Quantum bond vibrations in cycloheptatrienyl, C₇H₇

In a Su–Schrieffer–Heeger model without Coulomb terms, 7 π electrons in all, each of spin ½, move on 7 carbon atoms, bonded along 1–2–3–4–5–6–7–1. The one-electron matrix h has −t on each of the 7 bonds, and each t is the coordinate of its own untruncated oscillator, with the potential (t − 1)²/κ and the quantum ω. In units of an unstrained bond's hopping, κ = 0.8 and ω = 0.1. Enclose the ground energy E, counted from the free oscillators' zero-point energy.

Bounds are rounded outwards (lower ones down, upper ones up), and both terms of a bond's energy are rounded so as to lower it. The tables' gaps come from the printed numbers.

At t = 1, det(x + h) = (x − 2)(x³ + x² − 2x − 1)². The occupied Hückel levels are −2.000, −1.247, −1.247, 0.445, the last singly, which give −8.543. A Lewis structure that doubles 1–7, 3–4, 5–6, at t = 1.8, gives E ≤ −3·2.8 = −8.4.

At any geometry the electrons' energy is at least −tr|X|, with X = h − μ, and tr|X| ≤ tr(A + XA⁻¹X)/2 for every matrix A > 0. That is quadratic in the t's, so H lies above a set of softened harmonic oscillators. For μ = 0 and a diagonal A, each atom adds −A/2. A bond gains −ct², with c the mean of 1/A on its two atoms, and its ground energy is −c/(1 − κc) + (ω/2)(√(1 − κc) − 1).
A = 2.2, as in McClelland's bound, gives E ≥ −7·1.1 − 7(0.7143 + 0.0102) = −12.7715.

From above, relaxing the bonds to t = 1 + κp, with p the bond order, moves the levels to −2.97, −1.87, −1.86, 0.51, at an elastic cost of 2.191. From the unrounded levels, that determinant gives E ≤ −10.710, and mixing in states with one phonon and one electron–hole pair gives E ≤ −10.747 (60 ms). The tables give upper minus lower bound relative to the upper bound's gain over Hückel, here 2.204. The choice A = |X|, with μ at the Fermi level, makes the inequality exact at one geometry, but here μ lies on the half-filled level, so |X| is singular. The first row is worked above, and the last bound is a separate certificate with a full matrix A.
A | E ≥ | gap
a number | −12.7715 | 92%
optimized (40 ms) | −11.185 | 20%

The optimized A leaves frequencies of 0.13, 0.13, 0.49, 0.49, 0.72, 0.72, 0.80 times ω. Against the determinant it loses 0.475, 63% of that in the potential's minimum and 37% in zero-point energy, while the phonon admixture gains 0.037. Uncertified:
bonds | relaxed t | mean t in the lower bound
1–2, 4–5 | 1.39 | 1.48
1–7, 5–6 | 1.63 | 1.48
2–3, 3–4 | 1.53 | 1.48
6–7 | 1.32 | 1.48

one change | range of relaxed t | E ≥, optimized A | E ≤ | gap
ω = 0.03 | as above | −11.058 | −10.722 | 15%
ω = 0.3 | as above | −11.500 | −10.801 | 31%
ω = 0.5 | as above | −11.764 | −10.845 | 40%
ω = 1 | as above | −12.316 | −10.927 | 58%
κ = 0.1 | 1.05 to 1.07 | −8.944 | −8.820 | 45%
κ = 0.2 | 1.09 to 1.15 | −9.276 | −9.096 | 33%
κ = 0.3 | 1.13 to 1.23 | −9.598 | −9.371 | 27%
κ = 1.2 | 1.44 to 1.97 | −12.465 | −11.854 | 18%
κ = 1.5 | 1.52 to 2.24 | −13.435 | −12.690 | 18%